N-representability conditions beyond T1 and T2: 6 electrons in 6 orbitals of triplet diazirine with its C–H4 and C–H5 bonds stretched to 2.00 Å

Triplet diazirine (CH₂N₂, SMILES C1N=N1, with its heavy atoms numbered from the left), with its C–H4 and C–H5 bonds stretched from 1.10 to 2.00 Å. Bond lengths in Å: C–N2, C–N3 1.40; N2–N3 1.37. We keep 6 electrons in 6 atom-centred combinations of ROHF/6-31G orbitals of the triplet, and freeze the other 16. They are 1 = p(C), 2 = p(N2), 3 = p(N3), 4 = sp(C), 5 = s(H4), 6 = s(H5).

H = Σ h_pq E_pq + ½ Σ (pq|rs)(E_pq E_rs − δ_qr E_ps), where E_pq = a_p†a_q + b_p†b_q, and a and b annihilate up and down electrons. Our bounds are for this finite model, defined by these rounded integrals, with h_pq = h_qp, (pq|rs) = (qp|rs) = (rs|pq) and all others zero. Repulsion integrals under 2 were replaced by their mean field. All energies are in millihartree.
h11 = −2196, h22 = −1910, h33 = −1910, h44 = −2356, h55 = −1596, h66 = −1596, h12 = −103, h13 = −103, h15 = −40, h16 = 40, h23 = −114, h24 = 1, h25 = 9, h26 = −4, h34 = −1, h35 = 4, h36 = −9, h45 = −91, h46 = −91, h56 = −33
(11|11) = 639, (11|22) = 326, (11|33) = 326, (11|44) = 580, (11|55) = 275, (11|66) = 275, (22|22) = 707, (22|33) = 331, (22|44) = 275, (22|55) = 184, (22|66) = 193, (33|33) = 707, (33|44) = 275, (33|55) = 193, (33|66) = 184, (44|44) = 695, (44|55) = 292, (44|66) = 292, (55|55) = 629, (55|66) = 162, (66|66) = 629
(12|12) = 3, (13|13) = 3, (14|14) = 91, (15|15) = 5, (16|16) = 5, (23|23) = 2, (45|45) = 4, (46|46) = 4
(11|12) = −6, (11|13) = −6, (11|15) = −17, (11|16) = 17, (11|23) = 4, (11|45) = −4, (11|46) = −4, (11|56) = 4, (22|12) = −5, (22|14) = −2, (22|15) = −7, (22|16) = 4, (22|25) = 2, (22|35) = −4, (22|56) = 6, (33|13) = −5, (33|14) = 2, (33|15) = −4, (33|16) = 7, (33|26) = 4, (33|36) = −2, (33|56) = 6, (44|12) = −11, (44|13) = −11, (44|15) = −11, (44|16) = 11, (44|23) = 3, (44|45) = −10, (44|46) = −10, (44|56) = 4, (55|12) = −3, (55|14) = 40, (55|15) = 2, (55|16) = 5, (55|24) = −3, (55|25) = 6, (55|34) = −2, (55|35) = 5, (55|45) = −10, (66|13) = −3, (66|14) = −40, (66|15) = −5, (66|16) = −2, (66|24) = 2, (66|26) = −5, (66|34) = 3, (66|36) = −6, (66|46) = −10
(14|15) = 8, (14|16) = 8, (14|24) = −6, (14|34) = −6, (15|45) = 2, (16|46) = −2

We want a narrow window on the energy E of the lowest triplet. What should we reach for if even the three-index conditions T1 and T2 aren't enough? The variational 2-RDM (two-electron reduced density matrix) lower bound, or bootstrap, is a semidefinite program. Its unknowns are the one- and two-body moments (expectation values), and it minimizes ⟨H⟩ under conditions that the true state meets. The moments that it finds, the minimizer, need not be those of any state. They can be taken real, and averaged over spin rotations. For an open shell, averaging over rotations makes the program smaller but the bound weaker. We start with the sum rules ⟨N⟩ = 6, ⟨E_pq N⟩ = 6⟨E_pq⟩ and ⟨S²⟩ = 2, and with ⟨O†O⟩ ≥ 0 for every O that removes two electrons (the P condition), adds two (Q) or moves one (G). Once we have added the three-index conditions, we set a target for the gap. At each step we try several further conditions, and keep the cheapest that meets the target, or else the cheapest that gains at least two thirds as much as the best.

For orbital 1, say, S1 is its spin. A configuration lists the number of electrons in each orbital. The upper bound comes from a trial state, here the lowest triplet eigenvector, at −7883.652. Its main configurations, with their weights rounded down, are 111111 34.6%, 111210 7.0%, 111201 7.0%, 021111 6.1%, 012111 6.1%, 011211 5.0%. Numbers are computed in floating point unless they are called proved. Proved bounds are rounded outwards. Unproved energies and gains can be off by 1 in their last digit, as we round them so that they add up. Working uses the printed numbers, an expectation value given without working uses the unrounded moments, and a 0 may be a small number rounded.

P, Q and G give −7926.035, which leaves a gap of 42.383. We show a few of the moments, rounded, in units of 10⁻³. We mostly pick ones that differ a lot from the trial state's.
moment | meaning | trial state | minimizer
S2·S3 | spin correlation of p(N2) and p(N3) | 138 | −89
S2·S4 | spin correlation of p(N2) and sp(C) | −71 | 2
S2·S5 | spin correlation of p(N2) and s(H4) | 128 | 89
S3·S4 | spin correlation of p(N3) and sp(C) | −71 | 2
S3·S6 | spin correlation of p(N3) and s(H5) | 128 | 89
E32 | an electron from p(N2) to p(N3) | 137 | 340
E41² | a pair from p(C) to sp(C) | −50 | −133
Against the trial state, the minimizer changes the terms of H that move no electrons by −47.60. Among the others, it saves most on moving an electron from p(N2) to p(N3) (−43.14).

Erdahl's T1 condition is ⟨O†O + OO†⟩ ≥ 0 for any sum O of products of three annihilators. The three-body terms cancel. T2 is like T1, but for products of a creator followed by two annihilators. The negative eigenvalues of the whole T1 matrix, over spin orbitals, add up to −1257 in those units, with most weight on products of the orbitals 123 (6%), 456 (4%), 245 (4%) and 346 (4%). Those of T2 add up to −3939, led by 4†14 (2%), 4†45 (2%), 4†46 (2%) and 1†14 (2%).

T2′ extends T2 by letting each of its two squares add its own single annihilators, on any of the same orbitals, to O.
Adding all of T1, which costs 2695, leaves 10.539. Adding all of T2′ as well, which costs 30201, leaves 5.841.

Step 1. Together they give −7889.493, which leaves a gap of 5.841. We set a target of 0.4. The unit is now 10⁻⁴.
moment | meaning | trial state | minimizer
S2·S3 | spin correlation of p(N2) and p(N3) | 1379 | 166
S2·S4 | spin correlation of p(N2) and sp(C) | −707 | −359
S3·S4 | spin correlation of p(N3) and sp(C) | −707 | −359
E32 | an electron from p(N2) to p(N3) | 1373 | 2527
E41² | a pair from p(C) to sp(C) | −496 | −702
Against the trial state, the minimizer changes the terms of H that move no electrons by −8.27. Among the others, it saves most on moving an electron from p(N2) to p(N3) (−24.56).

We can ask that a few orbitals have a positive reduced density matrix, with only the electron numbers and spins that the other orbitals can complete. Its higher moments are new unknowns, shared with any other condition on those orbitals. Three-positivity is ⟨O†O⟩ ≥ 0 for every O with terms of degree one and three, with the three-body moments as new unknowns.
A condition's cost is its number of Lagrange multipliers: one for an equation or inequality, and r(r + 1)/2 for each spin block with r rows, which makes 2034 for P, Q and G. Its least eigenvalue is that of its matrix at the current minimizer, in the moments' units, with a row for each distinct product of operators. Its gain is the rise in the bound when we add it and solve again. A density matrix has a row for each allowed state. Higher moments are chosen to make the least eigenvalue as large as possible, even where kept conditions share them.
To search for good orbitals for a type and size of condition, we find its least eigenvalue on up to 20 sets, and try those where it is lowest.
condition | cost | least eigenvalue | gain
density matrix of {1,2,3} | 103 | −1.9 | 0.629
density matrix of {1,4,5,6} | 813 | −0.76 | 1.414
density matrix of {2,3,4,5} | 813 | −0.77 | 0.615
density matrix of {2,3,4,6} | 813 | −0.77 | 0.615
density matrices of all triples | 2060 | −1.9 | 0.837
three-positivity on {1,2,3,6} | 5732 | −15 | 0.577
three-positivity on {1,2,3,4,5} | 21330 | −19 | 1.877
three-positivity on {1,2,3,4,6} | 21330 | −19 | 1.877
We keep the density matrix of {1,4,5,6}, and the gap falls to 4.427.

Step 2.
moment | meaning | trial state | minimizer
S2·S3 | spin correlation of p(N2) and p(N3) | 1379 | 268
S2·S4 | spin correlation of p(N2) and sp(C) | −707 | −395
S3·S4 | spin correlation of p(N3) and sp(C) | −707 | −395
E32 | an electron from p(N2) to p(N3) | 1373 | 2413
E41² | a pair from p(C) to sp(C) | −496 | −666

The Brillouin conditions are ⟨[H, E_pq]⟩ = 0, which holds in any eigenstate.
condition | cost | least eigenvalue | gain
Brillouin conditions | 15 | – | 0.013
density matrix of {1,2,3} | 103 | −1.5 | 0.432
density matrix of {1,2,3,5} | 813 | −0.52 | 0.721
density matrix of {2,3,4,5} | 813 | −0.64 | 0.501
density matrix of {2,3,4,6} | 813 | −0.64 | 0.501
three-positivity on {1,2,3,6} | 5732 | −12 | 0.459
three-positivity on {1,2,3,4,5} | 21330 | −16 | 1.446
three-positivity on {1,2,3,4,6} | 21330 | −16 | 1.446
We keep three-positivity on {1,2,3,4,5}, and the gap falls to 2.981.

Step 3.
moment | meaning | trial state | minimizer
S2·S3 | spin correlation of p(N2) and p(N3) | 1379 | 551
S2·S4 | spin correlation of p(N2) and sp(C) | −707 | −462
S3·S4 | spin correlation of p(N3) and sp(C) | −707 | −461
E32 | an electron from p(N2) to p(N3) | 1373 | 2124
E41² | a pair from p(C) to sp(C) | −496 | −622

condition | cost | least eigenvalue | gain
density matrix of {1,2,3} | 103 | 0.04 | 0.057
density matrix of {2,3,4,5} | 813 | −0.21 | 0.509
density matrix of {2,3,4,6} | 813 | −0.39 | 0.297
density matrix of {2,3,5,6} | 813 | −0.25 | 0.133
three-positivity on {1,2,3,6} | 5732 | −0.05 | 0.001
three-positivity on {1,2,3,4,6} | 21330 | −9.9 | 0.713
three-positivity on {1,2,3,5,6} | 21330 | −3.3 | 0.394
The last addition has cut the gain of the density matrix of {1,2,3} from 0.432 to 0.057. We keep the density matrix of {2,3,4,5}, and the gap falls to 2.472.

We stop here, as the program now has too many unknowns.

These three additions cost 22956, and fall short of the target. Leaving out each addition in turn would lose 0.984, 1.454 and 0.509. With our additions but without T2′, the gap would be 4.577. For the member of the multiplet with Sz = S, which S₊ annihilates, instead of the average over rotations, P, Q, G, T1 and T2′ alone would leave 0.362.

For the conditions that we kept, the Lagrange multipliers write H as a constant plus terms with nonnegative expectation values (a sum-of-squares certificate, too long to print). Rounding them and the trial state, checking in exact arithmetic and rounding the result outwards proves −7886.125 ≤ E ≤ −7883.652.
Evaluating the certificate in the trial state shows where the remaining gap is, rounded so as to add up: 0.091 in P, 0.023 in Q, 0.126 in G, 0.497 in all of T1, 0.810 in all of T2′, 0.144 in the density matrix of {1,4,5,6}, 0.699 in three-positivity on {1,2,3,4,5} and 0.082 in the density matrix of {2,3,4,5}.